Cluster expansion of a lattice gas on the chain: how to share the energy among clusters

The infinite chain has a site at every integer x, and R is the distance between two sites. Each site has an occupation n = 0 or 1, and H = Σ V nᵢnⱼ + Σ W nᵢnⱼnₖ − Σ μ nᵢ, counting each pair once, with couplings labelled by symmetry class. W acts on every image of the straight row 0, 1, 2 (1 per site).

class | R² | example | pairs per site
1 | 1 | 0 to 1 | 1

Bound the ground-state energy per site, E₀, for (V₁, W, μ) = (5, 1, 10), (3, 2, 9) and (20, −7, 28).

With spatial averages θ = ⟨n⟩, P = ⟨nᵢnⱼ⟩ and T = ⟨nᵢnⱼnₖ⟩, the energy per site is E = V₁P₁ + WT − μθ. If a cluster's energy ε averages to E over its symmetry images, then E₀ ≥ min ε. Equal shares divide each coefficient by the number of such terms in the cluster. Optimized shares, from a linear program, move weight between terms that are congruent under the lattice's symmetries. Consistent marginals also allow differences of congruent products that are not in H, which average to zero too. Every bound is checked exactly on all states. The clusters need not be nested, and a site's letter also stands for its value.

sites | cluster | terms in θ, P₁, T | states up to symmetry
4 | a at −1, b at 0, c at 1, d at 2 | 4, 3, 2 | 10
5 | a at −1, b at 0, c at 1, d at 2, e at 3 | 5, 4, 3 | 20
7 | a at −2, b at −1, c at 0, d at 1, e at 2, f at 3, g at 4 | 7, 6, 5 | 72
9 | a at −3, b at −2, c at −1, d at 0, e at 1, f at 2, g at 3, k at 4, l at 5 | 9, 8, 7 | 272
11 | a at −4, b at −3, c at −2, d at −1, e at 0, f at 1, g at 2, k at 3, l at 4, m at 5, o at 6 | 11, 10, 9 | 1056

The 4-site cluster can be checked by hand. The table below lists its states up to symmetry, with their sums of the terms in θ, P₁, T, and their energies.
For (5, 1, 10), equal shares for (θ, P₁, T) are (−5/2, 5/3, 1/2), which gives ε₁ ≥ −35/6. Adding (5/6)(a + d) − (5/6)(b + c), which averages to 0, gives ε₁′ ≥ −5.
For (3, 2, 9), equal shares are (−9/4, 1, 1), which gives ε₂ ≥ −23/4. Adding (3/4)(a + d) − (3/4)(b + c), which averages to 0, gives ε₂′ ≥ −5.
For (20, −7, 28), equal shares are (−7, 20/3, −7/2), which gives ε₃ ≥ −15.

abcd | sums of its terms | 6ε₁ | 6ε₁′ | 4ε₂ | 2ε₂′ | 6ε₃
0000 | 0, 0, 0 | 0 | 0 | 0 | 0 | 0
0001 | 1, 0, 0 | −15 | −10 | −9 | −3 | −42
0010 | 1, 0, 0 | −15 | −20 | −9 | −6 | −42
0011 | 2, 1, 0 | −20 | −20 | −14 | −7 | −44
0101 | 2, 0, 0 | −30 | −30 | −18 | −9 | −84
0110 | 2, 1, 0 | −20 | −30 | −14 | −10 | −44
0111 | 3, 2, 1 | −22 | −27 | −15 | −9 | −67
1001 | 2, 0, 0 | −30 | −20 | −18 | −6 | −84
1011 | 3, 1, 0 | −35 | −30 | −23 | −10 | −86
1111 | 4, 3, 2 | −24 | −24 | −16 | −8 | −90

For (5, 1, 10), take particles only where x ≡ 0 mod 2 (2-site cell). Its moments (θ, P₁, T) are (1/2, 0, 0), so E₀ ≤ −5. The table gives a lowest state of each cluster under equal shares, and its lower bounds. Gaps, in brackets, are relative to the ordering energy (a uniformly random configuration’s energy minus this one’s), −29/8 + 5 = 11/8. Consistent marginals gain nothing over optimized shares on these clusters.

sites | lowest state | equal | optimized
4 | 1011 | −35/6 (61%) | −5
5 | 10101 | −6 (73%) | −5
7 | 1010101 | −40/7 (52%) | −5
9 | 101010101 | −50/9 (40%) | −5
11 | 10101010101 | −60/11 (33%) | −5

So E₀ = −5. On 4 sites equal shares pick 1011, which, averaged over the cluster's symmetries, gives ⟨b⟩ = 1/2 but ⟨a⟩ = 1, although these are congruent.

For (3, 2, 9), take vacancies only where x ≡ 0 mod 3 (3-site cell). Its moments are (2/3, 1/3, 0), so E₀ ≤ −5. Gaps, in brackets, are relative to the ordering energy, −7/2 + 5 = 3/2. Consistent marginals gain nothing over optimized shares on these clusters.

sites | lowest state | equal | optimized
4 | 1011 | −23/4 (50%) | −5
5 | 11011 | −57/10 (47%) | −5
7 | 1011011 | −38/7 (29%) | −5
9 | 101011011 | −21/4 (17%) | −5
11 | 11011011011 | −294/55 (23%) | −5

So E₀ = −5.

For (20, −7, 28), take the full lattice. Its moments are (1, 1, 1), so E₀ ≤ −15. Gaps, in brackets, are relative to the ordering energy, −79/8 + 15 = 41/8. Consistent marginals gain nothing over optimized shares on these clusters. An entry “same” repeats the bound to its left.

sites | lowest state | equal | optimized
4 | 1111 | −15 | same
5 | 10101 | −84/5 (35%) | −15
7 | 1010101 | −16 (20%) | −15
9 | 101010101 | −140/9 (11%) | −15
11 | 10101010101 | −168/11 (5.3%) | −15

So E₀ = −15. On 5 sites equal shares pick 10101, which gives ⟨b⟩ = 0 but ⟨a⟩ = 1.

The linear programs for the two largest clusters took 0.1 s on 9 sites and 0.8 s on 11 sites.